Forces and potentials from energy bounds for ¹A₁, ³T₂ and ¹T₂ in He₄⁶⁺ (regular tetrahedron, R = 0.8 bohr)

Two electrons move in the continuum around fixed nuclei: He(1), He(2), He(3) and He(4) form a regular tetrahedron of edge R, where R = 0.8. In atomic units Ĥ = h₁ + h₂ + 1/r₁₂, with h = −∇²/2 − 2/r_He(1) − 2/r_He(2) − 2/r_He(3) − 2/r_He(4). Energies omit the nuclear repulsion, 6·4/0.8 = 30. The point group is Td, with He(1) at (0.28, 0.28, 0.28), He(2) at (−0.28, −0.28, 0.28), He(3) at (0.28, −0.28, −0.28) and He(4) at (−0.28, 0.28, −0.28). In each of the sectors ¹A₁ (totally symmetric), ³T₂ (transforming like z) and ¹T₂, the levels are E₀ ≤ E₁ ≤ …, with each multiplet counted once. What does an enclosure of E₀ prove about the exact state?

Bounds are rounded outwards (lower ones and ρ down, upper ones up), and the factor 2λ + 2c − s is rounded up. Relative widths come from the printed numbers.

Certified lower bounds on the levels of h include −10.920 (1a₁), −6.778 (1t₂), −4.444 (2a₁), −3.602 (2t₂) and −3.090 (3t₂). Their sums bound the levels of Ĥ, as the repulsion is positive. Bazley's projection, 1/r₁₂ ≥ (Q r₁₂ Q)⁻¹ with Q spanned by the pairs of 39 orbitals, restores part of it:

sector | some low configurations without repulsion | Bazley's E₀ ≥ | Bazley's E₁ ≥
¹A₁ | (1a₁)² −21.840, 1a₁ 2a₁ −15.364, (1t₂)² −13.556 | −20.315 | −14.494
³T₂ | 1a₁ 1t₂ −17.698, 1a₁ 2t₂ −14.522, 1a₁ 3t₂ −14.010 | −16.668 | −13.760
¹T₂ | 1a₁ 1t₂ −17.698, 1a₁ 2t₂ −14.522, 1a₁ 3t₂ −14.010 | −16.301 | −13.749

A normalized ψ of K correlated Gaussians has λ = ⟨Ĥ⟩ and r = (Ĥ − λ)ψ. Even with half its kinetic energy, h is certified to stay above −13.5. So with T the electrons' kinetic energy and any s > 0, Ĥ + c ≥ (T + s)/2 for c = 27 + s/2. Given ρ ≤ E₁ and μ ≥ ⟨r|(Ĥ + c)⁻¹|r⟩, the weighted Temple inequality bounds λ − E₀ by ε = μ(ρ + c)/(ρ − λ). Where Bazley's bound on E₀ is closer, ε is the distance to that. The part χ of ψ orthogonal to the exact state lies above ρ and has ⟨χ|Ĥ − E₀|χ⟩ ≤ ε, so ‖χ‖² ≤ b = ε/(ρ − λ) and ⟨χ|T|χ⟩ ≤ τ = 2ε + (2λ + 2c − s)b. By hydrogen's inequality ⟨χ|1/r|χ⟩ ≤ ‖χ‖‖∇χ‖, its 1/r₁₂ is at most √(bτ), and its Σ1/r over both electrons twice that. For an operator A ≥ 0, √⟨A⟩ obeys the triangle inequality, so the exact mean lies between the two values (√⟨ψ|A|ψ⟩ ± √⟨χ|A|χ⟩)², once the larger is divided by 1 − b. Each step is rounded outwards, with μ covering the rounding of λ, and each ± has one more unit in its last digit for the rounding of the root before it. Each Σ1/r is averaged over equivalent centres.

¹A₁ has ρ = −14.494, s = 5 and c = 29.5. Some smaller bases give:

K | λ | μ | ε | b | τ | √(T in ψ) ± √τ | exact T
8 | −20.2412 | 0.00749 | 0.0196 | 0.00342 | 0.0855 | 2.579 ± 0.294 | [5.2, 8.3]
16 | −20.24408 | 0.000839 | 0.00219 | 0.000381 | 0.00954 | 2.5793 ± 0.0978 | [6.1, 7.2]
32 | −20.244374 | 7.66×10⁻⁵ | 0.000200 | 3.48×10⁻⁵ | 0.000871 | 2.5794 ± 0.0297 | [6.50, 6.81]

At K = 64 (67 s), λ = −20.2443974 and μ = 4.89×10⁻⁶. Rounding up, ε = 0.0000128, b = 0.0000128/5.7503974 = 2.23×10⁻⁶, τ = 2·0.0000128 + 13.52·2.23×10⁻⁶ = 5.58×10⁻⁵ and √(bτ) = 1.12×10⁻⁵.

A | mean in ψ | its root ± √(bound in χ) | exact mean | relative width
T | 6.653279 | 2.57940 ± 0.00748 | [6.614, 6.692] | 1.2%
1/r₁₂ | 1.520279 | 1.23300 ± 0.00336 | [1.512, 1.529] | 1.1%
Σ1/r_He(1) | 3.552244 | 1.88474 ± 0.00475 | [3.534, 3.571] | 1.0%

³T₂ has ρ = −13.76, s = 5 and c = 29.5. Some smaller bases give:

K | λ | μ | ε | b | τ | √(T in ψ) ± √τ | exact T
16 | −16.6510 | 0.00392 | 0.0170 | 0.00589 | 0.156 | 2.832 ± 0.396 | [5.9, 10.5]
32 | −16.65247 | 0.000505 | 0.00275 | 0.000951 | 0.0252 | 2.832 ± 0.160 | [7.1, 9.0]
64 | −16.652633 | 9.10×10⁻⁵ | 0.000496 | 0.000172 | 0.00456 | 2.8324 ± 0.0677 | [7.64, 8.42]

At K = 128 (88 s), λ = −16.6526631 and μ = 1.27×10⁻⁵. Rounding up, ε = 0.0000692, b = 0.0000692/2.8926631 = 2.40×10⁻⁵, τ = 2·0.0000692 + 20.70·2.40×10⁻⁵ = 0.000636 and √(bτ) = 0.000124.

A | mean in ψ | its root ± √(bound in χ) | exact mean | relative width
T | 8.02268 | 2.8324 ± 0.0254 | [7.87, 8.17] | 3.7%
1/r₁₂ | 1.02152 | 1.0107 ± 0.0113 | [0.998, 1.045] | 4.6%
Σ1/r_He(1) | 3.21211 | 1.7922 ± 0.0159 | [3.15, 3.27] | 3.7%

¹T₂ has ρ = −13.749, s = 5 and c = 29.5. Some smaller bases give:

K | λ | μ | ε | b | τ | √(T in ψ) ± √τ | exact T
16 | −16.2197 | 0.00675 | 0.0431 | 0.0175 | 0.464 | 2.773 ± 0.683 | [4.3, 12.2]
32 | −16.22230 | 0.000982 | 0.00626 | 0.00254 | 0.0673 | 2.773 ± 0.261 | [6.3, 9.3]
64 | −16.22258 | 0.000254 | 0.00162 | 0.000655 | 0.0174 | 2.773 ± 0.133 | [6.9, 8.5]

At K = 128 (81 s), λ = −16.222666 and μ = 4.65×10⁻⁵. Rounding up, ε = 0.000297, b = 0.000297/2.473666 = 0.000121, τ = 2·0.000297 + 21.56·0.000121 = 0.00321 and √(bτ) = 0.000624.

A | mean in ψ | its root ± √(bound in χ) | exact mean | relative width
T | 7.69043 | 2.7732 ± 0.0568 | [7.37, 8.01] | 8.3%
1/r₁₂ | 1.37418 | 1.1723 ± 0.0251 | [1.31, 1.44] | 9.5%
Σ1/r_He(1) | 3.16091 | 1.7779 ± 0.0355 | [3.03, 3.29] | 8.2%

The total energy E is E₀ ∈ [λ − ε, λ] plus the centres' own 30. The virial theorem gives the force on a uniform stretch, −R dE/dR = E + ⟨T⟩:

state | E | E + ⟨T⟩ | dE/dR | the frame tends to
¹A₁ | [9.7555, 9.7557] | [16.3695, 16.4477] | [−20.560, −20.461] | expand
³T₂ | [13.3472, 13.3474] | [21.2172, 21.5174] | [−26.90, −26.52] | expand
¹T₂ | [13.7770, 13.7774] | [21.1470, 21.7874] | [−27.24, −26.43] | expand

The exact means are ordered (with overlapping ones in braces) as follows.
T: ¹A₁ < {¹T₂, ³T₂}
1/r₁₂: ³T₂ < ¹T₂ < ¹A₁
Σ1/r_He(1): {¹T₂, ³T₂} < ¹A₁